Bounds without integrals for a well between two plateaus

(a) A particle on the line has H = −d²/dx² + V with V = 4 tanh⁴x − (1/2) tanh²x − (1/4) tanh x (ħ²/2m = 1). E₀ is its lowest energy. Enclose E₀ between the extremes of local energies.
(b) As in (a), with V = 4 tanh⁴x − tanh²x − (1/4) tanh x.
(c) As in (a), with V = 4 tanh⁴x − 2 tanh²x − (1/4) tanh x.

Bounds are rounded outwards (lower ones down, upper ones up). Gaps and percentages come from the rounded numbers as printed.

(a) Put t = tanh x ∈ (−1, 1), so that t′ = 1 − t² and V = 4t⁴ − t²/2 − t/4, which tends to 15/4 on the left and 13/4 on the right.

The positive function φ = exp(−∫W dx) has the local energy U = Hφ/φ = V + W′ − W². Barta's inequality gives E₀ ≥ inf U. If φ has finite energy, its energy is an average of U, so E₀ ≤ sup U too.

With W = bt³ + at, U = −b²t⁶ + (−2ab − 3b + 4)t⁴ + (−a² − a + 3b − 1/2)t² − t/4 + a, and inf U is largest near a = 0.849 and b = 0.724. For W = 7t³/10 + 17t/20,
  W′ = −21t⁴/10 + 5t²/4 + 17/20 and W² = 49t⁶/100 + 119t⁴/100 + 289t²/400
  U = −49t⁶/100 + 71t⁴/100 + 11t²/400 − t/4 + 17/20
  U − 23/30 = (t − 1/2)²[(1 − t)[(t + 1)[(49/100)(t + 1/2)² + 1/40] + 1/40] + 3/148] + (507/2368)(t − 79/195)² ≥ 0
so E₀ ≥ 23/30 > 0.766.

The same form can make sup U small instead. For W = 2t³/3 + t,
  W′ = −2t⁴ + t² + 1 and W² = 4t⁶/9 + 4t⁴/3 + t²
  U = −4t⁶/9 + 2t⁴/3 − t²/2 − t/4 + 1
  533/512 − U = 4t⁶/9 − 2t⁴/3 + t²/2 + t/4 + 21/512 = (t + 3/4)²[(t + 1/4)²[(4/9)(t − 1)² + 1/36] + (1/36)(t + 5/4)²] + t²/192 ≥ 0
so E₀ ≤ 533/512 < 1.042. Here W runs from −5/3 to 5/3, so φ decays at both ends.

So 0.766 ≤ E₀ ≤ 1.042, a gap of 28% of the zero-point energy (0.998). Numerically (uncertified) E₀ ≈ 0.9082. On the same scale the lower bound misses it by 14%, and the upper by 13%.

(b) Put t = tanh x ∈ (−1, 1), so that t′ = 1 − t² and V = 4t⁴ − t² − t/4, which tends to 13/4 on the left and 11/4 on the right.

With W = bt³ + at, U = −b²t⁶ + (−2ab − 3b + 4)t⁴ + (−a² − a + 3b − 1)t² − t/4 + a, and inf U is largest near a = 0.704 and b = 0.753. For W = 7t³/10 + 7t/10,
  W′ = −21t⁴/10 + 7t²/5 + 7/10 and W² = 49t⁶/100 + 49t⁴/50 + 49t²/100
  U = −49t⁶/100 + 23t⁴/25 − 9t²/100 − t/4 + 7/10
  U − 3/5 = (t − 1/2)²[(t + 1/2)²[(49/100)(t + 1)(1 − t) + 37/200] + 31/160] + (27/320)(t − 1/3)² ≥ 0
so E₀ ≥ 3/5 = 0.6.

The same form can make sup U small instead. For W = 3t³/4 + 7t/8,
  W′ = −9t⁴/4 + 11t²/8 + 7/8 and W² = 9t⁶/16 + 21t⁴/16 + 49t²/64
  U = −9t⁶/16 + 7t⁴/16 − 25t²/64 − t/4 + 7/8
  14/15 − U = 9t⁶/16 − 7t⁴/16 + 25t²/64 + t/4 + 7/120 = (15/56)(t + 7/15)² + (9/16)t²(t − 2/3)²(t + 2/3)² + t⁴/16 + 47t²/4032 ≥ 0
so E₀ ≤ 14/15 < 0.934. Here W runs from −13/8 to 13/8, so φ decays at both ends.

With W = kt³ + bt + a, U = −k²t⁶ + (−2bk − 3k + 4)t⁴ − 2akt³ + (−b² − b + 3k − 1)t² − (2ab + 1/4)t + b − a², and inf U is largest near a = −0.127, b = 0.790 and k = 0.673. For W = 2t³/3 + 4t/5 − 1/8,
  W′ = −2t⁴ + 6t²/5 + 4/5 and W² = 4t⁶/9 + 16t⁴/15 − t³/6 + 16t²/25 − t/5 + 1/64
  U = −4t⁶/9 + 14t⁴/15 + t³/6 − 11t²/25 − t/20 + 251/320
  U − 71/100 = (t − 1/2)²[(t + 1)[(t + 2/3)²(16/27 − 4t/9) + (t/135 + 7/486)] + 23/8350] + (121/16700)(t + 101/132)² ≥ 0
so E₀ ≥ 71/100 = 0.71.

So 0.710 ≤ E₀ ≤ 0.934, a gap of 24% of the zero-point energy (0.920). Numerically (uncertified) E₀ ≈ 0.7623. On the same scale the lower bounds 0.600 and 0.710 miss it by 18% and 5.7%, and the upper by 19%.

(c) Put t = tanh x ∈ (−1, 1), so that t′ = 1 − t² and V = 4t⁴ − 2t² − t/4, which tends to 9/4 on the left and 7/4 on the right.

With W = bt³ + at, U = −b²t⁶ + (−2ab − 3b + 4)t⁴ + (−a² − a + 3b − 2)t² − t/4 + a, and inf U is largest near a = 0.384 and b = 0.825. For W = 4t³/5 + 2t/5,
  W′ = −12t⁴/5 + 2t² + 2/5 and W² = 16t⁶/25 + 16t⁴/25 + 4t²/25
  U = −16t⁶/25 + 24t⁴/25 − 4t²/25 − t/4 + 2/5
  U − 7/25 = −16t⁶/25 + 24t⁴/25 − 4t²/25 − t/4 + 3/25 = (t − 1/2)²[(16/25)(t + 1)(1 − t)(t + 1/2)² + 3/40] + (1/8)(t − 7/10)² ≥ 0
so E₀ ≥ 7/25 = 0.28.

The same form can make sup U small instead. For W = 3t³/4 + 7t/12,
  W′ = −9t⁴/4 + 5t²/3 + 7/12 and W² = 9t⁶/16 + 7t⁴/8 + 49t²/144
  U = −9t⁶/16 + 7t⁴/8 − 97t²/144 − t/4 + 7/12
  19/30 − U = 9t⁶/16 − 7t⁴/8 + 97t²/144 + t/4 + 1/20 = (5/16)(t + 2/5)² + (9/16)t²(t² − 4/5)² + t⁴/40 + t²/900 ≥ 0
so E₀ ≤ 19/30 < 0.634. Here W runs from −4/3 to 4/3, so φ decays at both ends.

So 0.280 ≤ E₀ ≤ 0.634, a gap of 43% of the zero-point energy (0.814). Numerically (uncertified) E₀ ≈ 0.4353. On the same scale the lower bound misses it by 19%, and the upper by 24%.